Is there a complete gap above band 6 of a rectangular lattice with plane group p2mg?

An atom in the infinite continuum has H = −∇² + V with

V = −cos y − 0.8 sin x sin y − 0.6 cos 2x cos y.

The coordinates are the phases bᵢ·r of the cell's reciprocal basis, so ∇² = ∂x² + 1.5∂y², with energies in units of ħ²b₁²/2m. Reciprocal vectors G = (h, j) have integer entries, and |G|² = h² + 1.5j². Bound Δ = min E₇(k) − max E₆(k), over the whole Brillouin zone of the primitive cell.

Bounds are rounded outwards (lower ones down, upper ones up), and squared distances are rounded up. Percentages and bounds on Δ come from the printed numbers, unless marked “before rounding” or “by slope”.

Term by term V ≥ −(1×1 + 0.8×1 + 0.6×1) = −2.4, and subdividing the cell proves V ≥ v = −1.61. Treated as separate oscillators (uncertified), the wells give Δ ≈ 0.78.

well at (in units of π) | per primitive cell | V | curvatures κ | quanta √(2κ) | lowest level
(0, 0) | 2 | −1.60 | 1.42, 3.38 | 1.69, 2.60 | 0.55

Symmetry and time reversal leave 1/4 of the zone, a quadrilateral with corners Γ = (0, 0), X = (1/2, 0), Y = (0, 1/2) and S = (1/2, 1/2), where |k|² ≤ 5/8. Plane waves up to a cutoff give upper bounds. On the rest H(k) ≥ d(G) = (|G| − |k|max)² − 1.61. If every d exceeds 3.5, subtracting Σ V|G⟩⟨G|V/(d − 3.5) over them (Schur) gives a lower matrix, whose levels below 3.5 are lower bounds at every k. Where a coarse search puts the edges, the two matrices give:

G² up to | waves | least d | E₆ at (3/10, 3/10) | E₇ at (2/5, 0)
4 | 11 | (√5.5 − 0.791)² − 1.61 ≈ 0.8 | ≤ 2.580, no lower bound | ≤ 2.179, no lower bound
9 | 23 | (√10 − 0.791)² − 1.61 ≈ 4.0 | [2.379, 2.491] | [2.056, 2.108]
17.5 | 51 | (√22 − 0.791)² − 1.61 ≈ 13.6 | [2.483480, 2.483580] | [2.101713, 2.101793]
38.5 | 103 | (√40 − 0.791)² − 1.61 ≈ 29.0 | [2.483522, 2.483523] | [2.101745, 2.101746]

With 103 waves, the symmetry points and corners show that Δ ≤ 2.167 − 2.346 = −0.179:

k | levels for V = 0 | lower bands, roughly | E₆ | E₇
Γ | 0, 1 (×2), 3/2 (×2), 5/2 (×4) | −0.35, 0.53, 0.64, 1.60, 1.64 | [2.346, 2.347] | [2.478, 2.479]
X | 1/4 (×2), 7/4 (×4), 9/4 (×2) | −0.11, −0.11, 1.46, 1.46, 1.97 | [1.970, 1.971] | [2.166, 2.167]
Y | 3/8 (×2), 11/8 (×4), 27/8 (×2) | −0.27, 0.53, 0.59, 1.16, 1.62 | [1.817, 1.818] | [3.383, 3.384]
S | 5/8 (×4), 21/8 (×4) | −0.03, −0.03, 0.97, 0.97, 2.08 | [2.079, 2.080] | [2.906, 2.907]

In between, use that H(k) − |k|² is affine in k. Cut the domain into six cells and freeze the six lowest states of each centre. Their top Ritz value is at least E₆ and convex in k, so the corners prove E₆ ≤ 2.864:

corners | top Ritz value there
Γ, Y, (1/4, 1/4) | 2.521, 1.890, 2.446
Γ, X, (1/4, 1/4) | 2.474, 2.136, 2.455
(1/4, 1/4), Y, (1/4, 1/2) | 2.497, 1.827, 2.278
(1/4, 1/4), (1/4, 1/2), (3/8, 3/8) | 2.469, 2.300, 2.627
(1/4, 1/4), X, S | 2.710, 2.139, 2.303
(3/8, 3/8), (1/4, 1/2), S | 2.449, 2.864, 2.089

For E₇, cut the domain afresh, and in each cell add to the lower matrix a large multiple of the projector on the centre's six lowest states. That has rank six, so the least eigenvalue μ is still at most E₇. For any point c, μ − |k − c|² is concave in k, so its least value at the corners bounds the whole cell. With rounded entries this gives E₇ ≥ 1.913:

corners | μ there | c | squared distance to c | least difference
Γ, (0, 1/4), (1/4, 1/4) | 2.311, 2.169, 2.556 | (0, 1/4) | 0.094, 0, 0.063 | 2.169
Γ, (1/4, 0), (1/4, 1/4) | 2.409, 2.200, 2.495 | (1/4, 0) | 0.063, 0, 0.094 | 2.200
(0, 1/4), Y, (1/4, 1/4) | 2.442, 3.363, 2.485 | (0.04, 0.25) | 0.002, 0.096, 0.045 | 2.440
(1/4, 0), X, (1/4, 1/4) | 2.205, 1.920, 2.466 | X | 0.063, 0, 0.157 | 1.920
(1/4, 1/4), Y, S | 2.477, 3.375, 2.073 | S | 0.157, 0.250, 0 | 2.073
(1/4, 1/4), X, S | 2.402, 1.913, 2.735 | X | 0.157, 0, 0.375 | 1.913

Conversely, E₆ ≥ 2.53278533 at about (0.338, 0.370) and E₇ ≤ 2.08662781 at about (0.434, 0), both found by the bisection below, so Δ ≤ −0.44615752. The slack is the distance to that, as a share of its size. Now bisect the worst cell repeatedly, each half keeping its parent's bound if that is better. Here the corner values and distances aren't rounded. For comparison, the last column uses only that √(E + 1.61) has slope at most 1 in k, with at least as many cells.

cells | max E₆ ≤ | min E₇ ≥ | Δ ≥ | slack | time | Δ ≥, by slope
2 + 2 | 3.417 | 1.669 | −1.748 | 292% | 19 ms | −3.288
6 + 6 | 2.864 | 1.913 | −0.951 | 113% | 77 ms | −2.055
24 + 24 | 2.593 | 2.076 | −0.517 | 16% | 0.3 s | −0.975
100 + 100 | 2.5392 | 2.0866 | −0.4526 | 1.4% | 1.4 s | −0.561
400 + 100 | 2.53296 | 2.08662 | −0.44634 | 0.041% | 2.9 s | −0.468
1600 + 100 | 2.53278551 | 2.08662776 | −0.44615775 | 5.2×10⁻⁵% | 9.1 s | −0.451

So −0.44615775 ≤ Δ ≤ −0.44615752, and the bands overlap. Before rounding, the cutoff's uncertainty in the two levels behind the upper bound makes up 86% of this interval. Discarding the cells whose bounds rule them out puts the maximum within 0.003 of (0.338, 0.37) and the minimum within 0.001 of (0.434, 0), up to symmetry, so the overlap is indirect. The symmetry points and corners alone overestimate Δ by at least 2.166 − 2.347 + 0.4461 = 0.2651.

The same proof at other depths gives:

V scaled by | max E₆ | min E₇ | Δ
0.5 | [2.626, 2.627] | [2.001, 2.002] | [−0.626, −0.624]
1 | [2.53278533, 2.53278551] | [2.08662776, 2.08662781] | [−0.44615775, −0.44615752]
1.5 | [2.414, 2.415] | [2.136, 2.137] | [−0.279, −0.277]
2 | [2.243, 2.245] | [2.169, 2.170] | [−0.076, −0.073]